Eight impenetrable particles of unequal masses

Point particles of masses 2, 4, 1, 1, 2, 1, 4 and 4 keep that order in a hard box of length 1. H = −Σ(1/mᵢ)∂ᵢ², and ψ vanishes at every contact, so this is a billiard in an 8-simplex. Bound its ground energy E, in units of π².

Bounds are rounded outwards (lower ones down, upper ones up). Percentages come from the printed bounds.

Equal masses m are free fermions with E = 204/m, and adding mass lowers E, so 51 ≤ E ≤ 204.

Let s₀, …, s₈ be the gaps. Their product φ is positive, and its local energy Hφ/φ, whose minimum is a lower bound (Barta), is 1/(s₀s₁) + 1/(2s₁s₂) + 2/(s₂s₃) + 2/(s₃s₄) + 1/(s₄s₅) + 2/(s₅s₆) + 1/(2s₆s₇) + 1/(2s₇s₈). Apply AM–GM with the weights (7, 3, 7, 7, 4, 8, 3, 6)/45. The resulting monomial is least at s = (7, 10, 10, 14, 11, 12, 11, 9, 6)/90, so π²E ≥ 8×45³/(6⁶·7²¹·8¹²·9⁹·10²⁰·11²²·12¹⁸·14²¹·24⁶)^(1/45), or E ≥ 68.31.

Dropping the kinetic energy of every (k + 1)-th particle turns it into a wall that may stand anywhere. A block between walls costs e/length², and by Hölder the blocks together cost at least (Σ∛e)³. Unequal blocks are triangles and tetrahedra, certified by finite elements. Their e and all cube roots are rounded down.

k | frozen particles | blocks' masses and e | cost
1 | 1, 3, 5, 7 | (4) 1/4; (1) 1; (1) 1; (4) 1/4 | (0.629 + 1 + 1 + 0.629)³ ≥ 34.58
1 | 2, 4, 6, 8 | (2) 1/2; (1) 1; (2) 1/2; (4) 1/4 | (0.793 + 1 + 0.793 + 0.629)³ ≥ 33.23
2 | 1, 4, 7 | (4, 1) 2.812; (2, 1) 3.643; (4) 1/4 | (1.411 + 1.538 + 0.629)³ ≥ 45.80
2 | 2, 5, 8 | (2) 1/2; (1, 1) 5; (1, 4) 2.812 | (0.793 + 1.709 + 1.411)³ ≥ 59.91
2 | 3, 6 | (2, 4) 1.821; (1, 2) 3.643; (4, 4) 5/4 | (1.221 + 1.538 + 1.077)³ ≥ 56.44
3 | 1, 5 | (4, 1, 1) 9.474; (1, 4, 4) 6.327 | (2.115 + 1.849)³ ≥ 62.28
3 | 2, 6 | (2) 1/2; (1, 1, 2) 11.25; (4, 4) 5/4 | (0.793 + 2.240 + 1.077)³ ≥ 69.42
3 | 3, 7 | (2, 4) 1.821; (1, 2, 1) 11.72; (4) 1/4 | (1.221 + 2.271 + 0.629)³ ≥ 69.98
3 | 4, 8 | (2, 4, 1) 7.895; (2, 1, 4) 7.369 | (1.991 + 1.945)³ ≥ 60.97

Each particle moves in k of its k + 1 rows, so E ≥ 34.58 + 33.23 ≥ 67.81, E ≥ (45.80 + 59.91 + 56.44)/2 ≥ 81.07 and E ≥ (62.28 + 69.42 + 69.98 + 60.97)/3 ≥ 87.55. From above, try Πsᵃ, with a power a for each gap.

gap | adjacent Σ1/m | a | Σ(1/m)/(2a − 1) | mean s
s₀ | 1/2 | 5/4 | 1/3 | 3.5/35 = 0.100
s₁ | 1/2 + 1/4 = 3/4 | 5/4 | 1/2 | 3.5/35 = 0.100
s₂ | 1/4 + 1 = 5/4 | 3/2 | 5/8 | 4/35 = 0.114
s₃ | 1 + 1 = 2 | 7/4 | 4/5 | 4.5/35 = 0.129
s₄ | 1 + 1/2 = 3/2 | 7/4 | 3/5 | 4.5/35 = 0.129
s₅ | 1/2 + 1 = 3/2 | 7/4 | 3/5 | 4.5/35 = 0.129
s₆ | 1 + 1/4 = 5/4 | 3/2 | 5/8 | 4/35 = 0.114
s₇ | 1/4 + 1/4 = 1/2 | 5/4 | 1/3 | 3.5/35 = 0.100
s₈ | 1/4 | 1 | 1/4 | 3/35 = 0.086

With Σ(2a + 1) = 35 and the fourth column's sum, Dirichlet's integral gives π²E ≤ 34×33×(14/3)/4. A polynomial factor improves on it:

degree | terms | E ≤ | excess over 87.55 | time
0 | 1 | 132.7 | 52% | 4 ms
1 | 9 | 129.3 | 48% | 5 ms
2 | 45 | 120.7 | 38% | 7 ms
3 | 165 | 117.0 | 34% | 30 ms

So 87.55 ≤ E ≤ 117.0, where the lower bound is that of k = 3. The last trial state has the mean gaps (0.089, 0.101, 0.122, 0.142, 0.131, 0.130, 0.120, 0.091, 0.074).